The one-dimensional soft-Coulomb model of [He–H–He]²⁺

Three electrons on a continuous line repel by w(r) = 1/√(r² + 0.25), in atomic units. Fixed nuclei of charges 2, 1 and 2 at x = −2.25, 0.25 and 2.25 attract each with v(x) = −2/√((x + 2.25)² + 0.25) − 1/√((x − 0.25)² + 0.25) − 2/√((x − 2.25)² + 0.25). E is the lowest doublet. Nuclear repulsion is not included.

Bounds, including those on v, orbital energies and Onsager's cost, are rounded outwards (lower ones down, upper ones up). Gaps come from the printed numbers.

Cutting the line at ±7 with Neumann conditions can only lower E, and v ≥ −0.783 outside. With one, two or three electrons out there, their repulsion dropped and the rest bounded as below, the energy is at least −7.015 − 0.783 = −7.798, −3.706 − 2 × 0.783 = −5.272 or −3 × 0.783 = −2.349. So a lower bound for |x| < 7 holds on the whole line, up to −7.798.

At the nuclei, v(−2.25) = −4 − 1/√6.5 − 2/√20.5 = −4.834, v(0.25) = −2/√6.5 − 2 − 2/√4.25 = −3.755 and v(2.25) = −2/√20.5 − 1/√4.25 − 4 = −4.927. Inside the cuts, orbitals 1 to 5 have energies of at least −3.706, −3.563, −2.888, −2.043, −1.600. Dropping w gives E ≥ −2 × 3.706 − 3.563 = −10.975.

Onsager: w is positive definite, so the three electrons with countercharges 0.9, 0.5 and 1 at −2.25, 0.25 and 2.25 have energy ≥ 0, self-terms included. In place of their repulsion, v becomes −1.1/√((x + 2.25)² + 0.25) − 0.5/√((x − 0.25)² + 0.25) − 1/√((x − 2.25)² + 0.25), at a cost of ½(3 + 0.9² + 0.5² + 1²)w(0) + 0.5w(2) + 0.45w(2.5) + 0.9w(4.5) ≤ 5.678. The new levels inside the cuts give E ≥ −2 × 1.817 − 1.720 − 5.678 = −11.032, worse than dropping w.

A preliminary trial state gives E ≤ −9.29. Bazley's inequality w ≥ P[P(w + c)⁻¹P]⁻¹P − c holds for any projection P and shift c > 0. If P keeps the orbital products with energy under the cutoff −9.29 + 3c, all others stay at or above −9.29, and a finite matrix gives the bound. Projected singly, the pairs in the orbitals (1,1,2), even or odd under exchange, would trade means for harmonic means:
pair | number | ⟨w⟩ | 1/⟨1/(w + 0.3)⟩ − 0.3
(1,1) even | 1 | 1.228 | 1.012
(1,2) odd | 1.5 | 0.312 − 0.050 ≈ 0.262 | 0.252
(1,2) even | 0.5 | 0.312 + 0.050 ≈ 0.362 | 0.286
First order is about −10.975 + 1.228 + 1.5 × 0.262 + 0.5 × 0.362 ≈ −9.173. The cutoff −8.39 keeps 23 doublets and gives −9.335. The best trial state's main configurations in the first eight orbitals have these uncertified weights.
orbitals | energy | in that matrix's lowest state | in the best trial state
(1,1,2) | −2 × 3.706 − 3.563 = −10.975 | 0.9091 | 0.8755
(1,2,3) | −3.706 − 3.563 − 2.888 = −10.157 | 0.0388 | 0.0558
(2,3,3) | −3.563 − 2 × 2.888 = −9.339 | 0.0136 | 0.0178
(1,1,3) | −2 × 3.706 − 2.888 = −10.300 | 0.0122 | 0.0126
(1,2,2) | −3.706 − 2 × 3.563 = −10.832 | 0.0089 | 0.0108
(1,2,5) | −3.706 − 3.563 − 1.600 = −8.869 | 0.0063 | 0.0088
(2,2,3) | −2 × 3.563 − 2.888 = −10.014 | 0.0030 | 0.0035
all others | – | 0.0081 | 0.0152

Rayleigh–Ritz with walls at ±7 gives upper bounds, and gaps are relative to w's effect, 1.68.
c | cutoff | Neumann states | lower | upper | gap | time
0.3 | −8.39 | 23 | −9.335 | −9.283 | 3.1% | 50 ms
0.7 | −7.19 | 62 | −9.317 | −9.293 | 1.4% | 40 ms
1.5 | −4.79 | 225 | −9.3054 | −9.2980 | 0.44% | 60 ms
3 | −0.29 | 881 | −9.3012 | −9.2994 | 0.11% | 0.33 s
With fewer states, Neumann cuts at ±3 give −9.970 inside but only −10.497 outside, and walls there give −8.447. Neumann cuts at ±5 give −9.305 inside and −8.216 outside, and walls there give −9.297. Altogether −9.3012 ≤ E ≤ −9.2994.

Moving the three nuclei gives:
spacings | nuclear repulsion | that plus E
1.5, 1 | 2w(1) + 2w(1.5) + 4w(2.5) = 4.6227 | [−6.7115, −6.7087]
2, 1.5 | 2w(1.5) + 2w(2) + 4w(3.5) = 3.3664 | [−6.7426, −6.7376]
2.5, 2 | 2w(2) + 2w(2.5) + 4w(4.5) = 2.63806 | [−6.6632, −6.6613]
3, 2.5 | 2w(2.5) + 2w(3) + 4w(5.5) = 2.1663 | [−6.5989, −6.5945]
4, 3.5 | 2w(3.5) + 2w(4) + 4w(7.5) = 1.5940 | [−6.543, −6.531]
So along this path the total has a local minimum between (1.5, 1) and (2.5, 2).